The mean repulsion in the lowest ⁴P° level of Si¹¹⁺, from bounds on energies

Si¹¹⁺ has three electrons around a clamped point nucleus of charge Z = 14. In the continuum, H = Σᵢ(pᵢ²/2 − 14/rᵢ) + Σᵢ<ⱼ 1/rᵢⱼ hartree. The sector ⁴P° has spin 3/2, L = 1 and odd parity, with multiplets at E₁ ≤ E₂ ≤ …. Enclose the mean of A = Σᵢ<ⱼ 1/rᵢⱼ in the exact state at E₁.

Bounds are rounded outwards (lower ones down, upper ones up), with the last percentage rounded down. Widths and that percentage come from the printed numbers.

Let E(s) be the lowest ⁴P° level of H + sA. Using the exact state as a trial function for it gives E(s) ≤ E₁ + s⟨A⟩. So an upper bound on E₁ and a lower bound on E(s) confine ⟨A⟩, from below if s > 0 and from above if s < 0. With 300 Gaussians exp(−Σ aᵢⱼ rᵢ·rⱼ) times one component of a vector u, with u linear in the rᵢ, projected on ⁴P°, E₁ ≤ −139.593762. That state has ⟨A⟩ = 7.1591, which isn't a bound. A separate calculation gives E₁ ≥ −139.594 and E₂ ≥ −128.296.

The free step is s = −1, where the sector begins with 1s2s2p at −147. It gives ⟨A⟩ ≤ 7.407. For comparison, unscreened orbitals (1s2s2p) have, in Slater integrals, F⁰(1s,2s) − G⁰(1s,2s) + F⁰(1s,2p) − G¹(1s,2p)/3 + F⁰(2s,2p) − G¹(2s,2p)/3 = (17/81 − 16/729 + 59/243 − 112/6561 + 83/512 − 15/512)Z ≈ 0.5465Z = 7.651.

Smaller steps need Temple's inequality, and so a lower bound ρ on the second level of H + sA. For s > 0, A ≥ 0 lets ρ stay at −128.296. For s < 0, H + sA = (1 − |s|)H + |s|(H − A), so ρ = −128.296(1 − |s|) − 147|s| will do. We reoptimize the Gaussians for each s, and use the form of the inequality that weights the residual by inverse kinetic energy, in ball arithmetic. The sixth column is the width of E(s)'s enclosure divided by the size of s.
s | ρ | E(s) ≤ | E(s) ≥ | ⟨A⟩ | width per step | seconds
−0.3 | −133.908 | −141.763921 | −141.764157 | ≤ 7.2347 | 7.9×10⁻⁴ | 18
−0.1 | −130.167 | −140.312172 | −140.312343 | ≤ 7.1859 | 0.0017 | 18
−0.03 | −128.858 | −139.808761 | −139.808932 | ≤ 7.1724 | 0.0057 | 17
−0.01 | −128.484 | −139.665378 | −139.665546 | ≤ 7.1784 | 0.017 | 17
0.01 | −128.296 | −139.522196 | −139.522364 | ≥ 7.1398 | 0.017 | 17
0.03 | −128.296 | −139.379214 | −139.379381 | ≥ 7.1460 | 0.0056 | 17
0.1 | −128.296 | −138.880354 | −138.880529 | ≥ 7.1323 | 0.0018 | 17
0.3 | −128.296 | −137.468618 | −137.468807 | ≥ 7.0831 | 6.3×10⁻⁴ | 19

The best steps are 0.03 and −0.03, so 7.1460 ≤ ⟨A⟩ ≤ 7.1724, a width of 0.37% of 7.1591. At s = 0 the same inequality gives E₁ ≥ −139.593931, a width of only 1.7×10⁻⁴. The upper bounds at s = 0 and ±0.3 bend as −0.25s², so a step costs about 0.25|s| + 1.7×10⁻⁴/|s|. That is least at |s| = 0.026, where the two sides add up to 0.026, against the actual 0.026.

With −139.593931 ≤ E₁ ≤ −139.593762, the virial theorem 2E₁ = ⟨A⟩ − 14⟨Σ1/rᵢ⟩ puts ⟨Σ1/rᵢ⟩ in [20.4523, 20.4544], against 21.00 without repulsion. By Jensen's inequality the mean distance between two electrons is at least 3/7.1724 ≥ 0.418, and the trial state's is 0.525. The unscreened 7.651 is at least 6.6% too high.